A moment bootstrap for the ionic t–V model on the orthogonal-dimer chain at n = 3/8

Spinless fermions move on an infinite one-dimensional lattice with sites A, B, C and D in each cell. Each cell's bonds, with the far end's cell offset in brackets, are of three types:
  α (sides): A–B, A–C, B–D, C–D, with t = 1
  β (dimers): B–C, with t = 2
  γ (dimers): D–A(1), with t = 2
Each site has three bonds.

  H = Σ_bonds [−t T_ij + V n_i n_j] + Σ_sites ε n_i,

with T_ij = c†_i c_j + h.c. and n_i = c†_i c_i. Here V = 6; ε = −0.25 on A and D; ε = 0.25 on B and C. There are n = 3/8 fermions per site, or 3/2 per cell, and e is the ground-state energy per site. Which families of operators raise the lower bound on e most?

Bounds on e are rounded outwards (lower ones down, upper ones up). Gaps and percentages come from the rounded bounds.

For any operators O_a, the matrix ⟨O_a† O_b⟩ is positive semidefinite. The expectation values (moments) of a ground state averaged over the symmetries of H obey this. So the least energy of all symmetric moments that do, and that have the given density, is a lower bound, which a sum of squares certifies. Sites are named by position, so B1 is site B of cell 1. The equations of motion
  [c(A1), H] = −2 c(D0) − 0.25 c(A1) − [c(B1) + c(C1)] + 6 [n(D0) + n(B1) + n(C1)] c(A1),
  [c(B0), H] = −[c(A0) + c(D0)] + 0.25 c(B0) − 2 c(C0) + 6 [n(A0) + n(C0) + n(D0)] c(B0)
suggest which O to try.

Positive density matrices on single bonds, kept throughout, give e ≥ −1.5059. At that optimum the amplitudes g = ⟨c†_i c_j⟩ around site A have Σg² = 2 × 0.3721² + 0.4215² ≈ 0.455, above Pauli's limit ⟨n⟩(1 − ⟨n⟩) = 0.421 × 0.579 ≈ 0.244. Operators are taken from windows: those of radius 0 to 10, counted in bonds, around the sites A0 B0 C0 D0 A1 B1 C1 D1 hold 8, 10, 14, 16, …, 32 and 34 sites. Taking as O every c_i and c†_i in the largest window gives −1.0843. With windows of radius 0, 1, 2, 3, 5, 8 and 10 this bound is −1.1154, −1.0987, −1.0920, −1.0906, −1.0866, −1.0849 and −1.0843.

Upper bounds come from trial states. Uncorrelated sites, filled at random so as to minimize just the on-site terms, have energy 0.75. A Hartree–Fock state in a doubled cell (densities that differ by up to 0.75 on equivalent sites) gives e ≤ −0.5807. A matrix-product state of bond dimension 16 gives e ≤ −0.5952. A gap is the distance from a lower bound to −0.5952, relative to the energy 0.75 + 0.5952 = 1.3452 gained over the uncorrelated sites.

Each round now tries every remaining family and keeps the best. One-site operators fill the window of radius 7, and the others that of radius 6, which has 35 bonds. Here a pair i, j is a bond; a triple i, j, k is any three connected sites; l is two bonds from i; ñ_i = n_i − ½. Adjoints are included. The 6-site ρ is the density matrix of the sites B0 C0 D0 A1 B1 C1. A ground state also has ⟨[H, O]⟩ = 0, which is tried for number-conserving O of low degree whose equation needs no new moments. Trials above a size limit were skipped. Each entry is the rise of the rounded lower bound, in percent of the distance 0.4891 from −1.0843 to the upper bound, and 0 stands for anything under 0.05.
family | new moments at first | round 1 | round 2 | round 3 | round 4 | round 5 | round 6
{n_i, c†_i c_j} | 239 | 87.0 | kept | kept | kept | kept | kept
c_i c_j | 63 | 5.5 | 0.8 | 0 | 0 | 0 | 0
ñ_i c_j | 380 | 86.1 | 4.3 | kept | kept | kept | kept
c†_i c_j c_k | 998 | 0 | 2.8 | not tried | not tried | not tried | not tried
ñ_i ñ_j c_k | 1060 | 70.0 | 3.1 | not tried | not tried | not tried | not tried
c_i c_j c_k | 127 | 5.5 | 0.4 | 0.5 | 0.1 | 0 | not tried
c†_i c_l | 82 | 0 | 3.8 | 2.1 | 0.7 | kept | kept
c_i c_l | 44 | 0 | 0 | 0 | 0 | 0 | 0
ñ_i c_l | 275 | 0 | 1.1 | 2.5 | kept | kept | kept
6-site ρ | 144 | 67.1 | 3.9 | 2.2 | 0.6 | 0.2 | kept
⟨[H, O]⟩ = 0 | 0 | no equations | 0.3 | 0.1 | 0.4 | 0.1 | 0.1
Once {n_i, c†_i c_j} is in, the gain from c†_i c_l grows from 0% to 3.8%. Once {n_i, c†_i c_j} is in, the gain from c†_i c_j c_k grows from 0% to 2.8%. Most of what ñ_i c_j offered in round 1 is also supplied by {n_i, c†_i c_j}. Most of what ñ_i ñ_j c_k offered in round 1 is also supplied by {n_i, c†_i c_j}.

In the ladder each row adds to those above it. The last columns are some uncertified means at one optimum. Sums and limits use their unrounded values.
added | moments | largest matrix | seconds for this solve alone | lower bound | gap | T_ij on α | n_i n_j on α | T_ij on β | T_ij on γ | n_i n_j on γ | Σg² | Pauli's limit
bonds only | 8 | 2 | <0.1 | −1.5059 | 68% | 0.744 | 0.000 | 0.657 | 0.843 | 0.000 | 0.455 | 0.244
c_i | 61 | 34 | <0.1 | −1.0843 | 36% | 0.408 | 0.000 | 0.643 | 0.683 | 0.000 | 0.200 | 0.245
{n_i, c†_i c_j} | 300 | 97 | 0.3 | −0.6586 | 4.7% | 0.340 | 0.032 | 0.568 | 0.499 | 0.000 | 0.120 | 0.246
ñ_i c_j | 671 | 104 | 1 | −0.6377 | 3.2% | 0.343 | 0.040 | 0.563 | 0.546 | 0.027 | 0.133 | 0.249
ñ_i c_l | 1203 | 156 | 3 | −0.6255 | 2.3% | 0.330 | 0.040 | 0.563 | 0.548 | 0.026 | 0.130 | 0.249
c†_i c_l | 1460 | 156 | 6 | −0.6220 | 2.0% | 0.325 | 0.040 | 0.560 | 0.545 | 0.028 | 0.127 | 0.249
6-site ρ | 1545 | 156 | 8 | −0.6210 | 1.9% | 0.326 | 0.040 | 0.557 | 0.548 | 0.029 | 0.128 | 0.249
⟨[H, O]⟩ = 0 | 1545 | 156 | 5 | −0.6204 | 1.9% | 0.323 | 0.038 | 0.551 | 0.543 | 0.030 | 0.126 | 0.249

From the bound −0.6204 after round 6, leaving out {n_i, c†_i c_j} costs 0.0151; c_i costs 0.0108; ñ_i c_j costs 0.0095; ñ_i c_l costs 0.0035; c†_i c_l costs 0.0014; 6-site ρ costs 0.0009; ⟨[H, O]⟩ = 0 costs 0.0006.

The gap 0.0252 of the best bound splits among the terms of H by the difference of their uncertified means:
term | coefficient per site | mean in the bound | in the best trial state | part of the gap
n_i on A and D | −0.125 | 0.4731 | 0.4782 | −0.001
n_i on B and C | 0.125 | 0.2769 | 0.2718 | −0.001
T_ij on α bonds | −1 | 0.3229 | 0.3040 | 0.019
n_i n_j on α bonds | 6 | 0.0379 | 0.0374 | −0.003
T_ij on β bonds | −0.5 | 0.5511 | 0.5436 | 0.004
n_i n_j on β bonds | 1.5 | 0.0013 | 0.0000 | −0.002
T_ij on γ bonds | −0.5 | 0.5430 | 0.5307 | 0.006
n_i n_j on γ bonds | 1.5 | 0.0297 | 0.0314 | 0.003

Result: −0.6204 ≤ e ≤ −0.5952, a gap of 1.9%. The best mean-field energy found, −0.5807, is too high by 0.0145 to 0.0397.